Is there a gap in a qutrit chain with the move 02 ↔ 11?

Each site of an infinite chain has the states |0⟩, |1⟩, |2⟩, and H = Σhᵢ, where hᵢ acts on 2 consecutive sites as P₁ + P₂, with orthogonal projectors on
P₁: 3|02⟩ − 2|11⟩
P₂: |10⟩
Bound Δ, the infimum of the positive spectrum over all finite defects and domain walls between zero-energy states.

All bounds are rounded outwards (lower ones down, upper ones up). The percentage width comes from the printed bounds.

The moves conserve the count N(1) + 2N(2). Up to period 3, the repeating patterns on which no term acts are 0, 2, 12, 012 and 122.

Upper bounds. H maps a finite defect in such patterns only to other shapes and positions of it, and any positive level among these is at least Δ. A search of thousands of defects for low levels gave these examples:
- …000 222… and …000 11 222… form a closed class, which stays in place. On it 13H = [[9,−6], [−6,4]]. Here there is 1 zero mode, and the next level is 1.
- …000 2 000… and …000 11 000… form a closed class, which stays in place. On it 13H = [[9,−6], [−6,17]]. Here the lowest level is (13 − 2√13)/13 ≤ 0.4453.
- …000 10 222…, …000 111 222… and …000 21 222… form a closed class, which stays in place. On it 13H = [[22,−6,0], [−6,8,−6], [0,−6,9]]. Here the lowest level is (13 − √133)/13 ≤ 0.112880.

On 3 sites, h₁+h₂ splits the strings on which it acts into connected classes:
002 011 (and 2 more with this spectrum): [[9,−6], [−6,4]]/13, eigenvalues 0, 1
010 (and 3 more with this spectrum): 1
020 110: [[9,−6], [−6,17]]/13, characteristic polynomial 13x² − 26x + 9, eigenvalues (13 − 2√13)/13, (13 + 2√13)/13
021 102 111: [[9,0,−6], [0,22,−6], [−6,−6,8]]/13, characteristic polynomial (x − 1)(169x² − 338x + 36), eigenvalues (13 − √133)/13, 1, (13 + √133)/13

Lower bounds. Let εₘ be the least nonzero level of m consecutive terms with open ends. Terms more than 1 apart commute, so their products are ≥ 0, and ‖h‖ ≤ 1. Squaring the block and adding its translates, as Knabe did, then gives Δ ≥ (mεₘ − 1)/(m − 1), which no length below makes positive. Gosset and Mozgunov's weights j(m + 1 − j) on the terms give (ε₇ − 1/12) at m = 7. More flexibly, a semidefinite program makes Σᵢⱼhᵢhⱼ/(m − |i − j|) − γΣhᵢ/m + Y⊗1 − 1⊗Y ≥ 0 on the block, where Y acts on the excited states of m − 1 terms, within each class of strings that they connect. Over all translates Y cancels and only distant products are missing, so H² ≥ γH and Δ ≥ γ.
m | largest matrix | εₘ ≥ | in the class of | Gosset–Mozgunov | unknowns in Y | γ | seconds
2 | 3 | 0.1128 | 021 | none | 2 | fails (≈ −0.48) | 0.01
3 | 5 | 0.1128 | 0021 | none | 16 | 0.112879 | 0.09
4 | 8 | 0.1128 | 00021 | none | – | not run | 0.03
5 | 13 | 0.1128 | 000021 | none | – | not run | 0.07
6 | 21 | 0.1128 | 0000021 | 0.00586 | – | not run | 0.2
7 | 34 | 0.1128 | 00000021 | 0.0294 | – | not run | 0.4

What mattered at m = 3. Each version of that inequality is limited by a worst block state (uncertified), whose products at distance 0, 1, … add up to about the best γ, in units of its energy. With Y = 0 it has 17, 50, 33% of its energy on successive terms (averaged over degenerate states), whereas Y forces equal shares.
version | % of its energy in the leading parts of h | products by distance | γ
Y = 0 | P₁: 56, P₂: 44 | 1.000, −1.331, ≈0 | none
no products beyond distance 1 | P₁: 56, P₂: 44 | 1.000, −0.887 | 0.112879
full | P₁: 56, P₂: 44 | 1.000, −0.887, ≈0 | 0.112879

So 0.112879 ≤ Δ ≤ 0.112880, a width of under 0.001% of the upper bound.